Proving the ground-state spin of a ligand-bridged pair of ions of spin 1 and 3/2, with a hole as the crystal field varies

The cluster has six orbitals and six electrons, with model parameters in eV:
- ion A: orbitals d₁ and d₂ at ε = −2.8; U = 4, J = 0.6
- ligand L: orbital p at ε = 0; no interaction
- ion B: orbitals d₁, d₂ and d₃ at ε = −5.6; U = 4, J = 0.6
Each atom has Σ εᵢnᵢ + U Σ nᵢ↑nᵢ↓, plus Kanamori's (U − 5J/2)nᵢnⱼ − 2J Sᵢ·Sⱼ + J(c†ᵢ↑c†ᵢ↓cⱼ↓cⱼ↑ + h.c.) for each pair of its orbitals. The hopping −t Σσ (c†ᵢσ cⱼσ + h.c.) has t = 1 for A(d₁)–L(p) and B(d₁)–L(p).

Let H(λ) be this Hamiltonian with λ eV added to the levels of A(d₂) and B(d₂). E(S) is the finite model's lowest energy with six electrons and total spin S. Which spin is lowest at each point of 0.5 ≤ λ ≤ 4?

Lower bounds are rounded down (after a tiny safety margin that can shift even round values), intervals where the spin is proved are rounded inwards, and those that contain a crossing outwards. Percentages come from the printed intervals.

Values on a grid prove nothing in between, but each E is a minimum of functions linear in λ, and so is concave. It therefore lies above the chord through any two lower bounds, between their points, and below the straight line ⟨H(λ)⟩ of any one trial state, whose slope is that state's occupation of the raised orbitals. The lower bounds below come from verified Cholesky factorizations (the numbers of multiplets are 175 for S = 0, 189 for S = 1 and 35 for S = 2; 0.4 s in all), and the lines from the lowest state at each point, rounded upwards.

λ | E(0) ≥ | line above E(0) | E(1) ≥ | line above E(1) | E(2) ≥ | line above E(2) | other spins ≥
0.5 | −13.7321 | −14.732 + 2.0001λ | −14.1600 | −15.1599 + 2.0001λ | −14.3014 | −15.3013 + 2.0001λ | −12.6001
1 | −12.7321 | −14.732 + 2.0001λ | −13.1600 | −15.1599 + 2.0001λ | −13.3014 | −15.3013 + 2.0001λ | −11.6001
1.25 | −12.2321 | −14.732 + 2.0001λ | −12.7607 | −14.0395 + 1.0232λ | −12.8014 | −15.3013 + 2.0001λ | −11.1001
1.4 | −12.0773 | −13.5123 + 1.0251λ | −12.6075 | −14.0346 + 1.0195λ | −12.5014 | −15.3013 + 2.0001λ | −10.8001
2 | −11.8933 | −12.0053 + 0.0561λ | −11.9987 | −14.0206 + 1.0111λ | −11.7426 | −13.7517 + 1.0046λ | −9.6001
2.14 | −11.8860 | −11.9919 + 0.0496λ | −11.8573 | −14.0182 + 1.0099λ | −11.6020 | −13.7508 + 1.0042λ | −9.3201
2.5 | −11.8705 | −11.9634 + 0.0373λ | −11.6249 | −11.7102 + 0.0342λ | −11.2407 | −13.7488 + 1.0034λ | −8.6001
4 | −11.8346 | −11.896 + 0.0154λ | −11.5925 | −11.647 + 0.0137λ | −9.7373 | −13.7434 + 1.0016λ | −5.6001

The lines above E(0) from λ = 2.5 and 4 meet at λ ≈ 3.078, at a height of −11.8486. The nearest rival chord, under E(1), is at −11.6124 there and clears both ends too, so S = 0 on that whole interval. Between λ = 1.25 and 1.4, the chord under E(1) minus the line −15.3013 + 2.0001λ above E(2) goes from 0.040475 to −0.10634, which gives S = 2 from 1.25 up to 1.2913. Between λ = 2 and 2.14, the chord under E(0) minus the line −14.0206 + 1.0111λ above E(1) goes from 0.1051 to −0.029154, which gives S = 1 from 2 up to 2.109. Between λ = 2.14 and 2, the chord under E(1) minus the line −11.9919 + 0.0496λ above E(0) goes from 0.028456 to −0.1060, which gives S = 0 from 2.14 down to 2.1104. The points were chosen one at a time, each near the middle of a long stretch that was still open. Using every interval's chords and the lines from its two ends, they decide this much:

point added | proved | share of the range left open
0.5 and 4 | S = 2 on (0.5, 0.61); S = 0 on (3.67, 4) | 87%
2 | S = 2 on (0.5, 0.75); S = 1 on (1.64, 2.1); S = 0 on (2.72, 4) | 43%
1 | S = 2 on (0.5, 1.16); S = 1 on (1.54, 2.1); S = 0 on (2.72, 4) | 29%
2.5 | S = 2 on (0.5, 1.16); S = 1 on (1.54, 2.1); S = 0 on (2.16, 4) | 13%
1.4 | S = 2 on (0.5, 1.228); S = 1 on (1.292, 2.108); S = 0 on (2.153, 4) | 3.1%
1.25 | S = 2 on (0.5, 1.291); S = 1 on (1.292, 2.108); S = 0 on (2.153, 4) | 1.3%
2.14 | S = 2 on (0.5, 1.2913); S = 1 on (1.2919, 2.1097); S = 0 on (2.1104, 4) | 0.037%

The quintet and the triplet cross somewhere in 1.2913 ≤ λ ≤ 1.2919. At λ = 1.25 their lines' slopes are 2.0001 and 1.0232, so raising λ favours the triplet. The triplet and the singlet cross somewhere in 2.1097 ≤ λ ≤ 2.1104. At λ = 2.14 their lines' slopes are 1.0099 and 0.0496, so raising λ favours the singlet.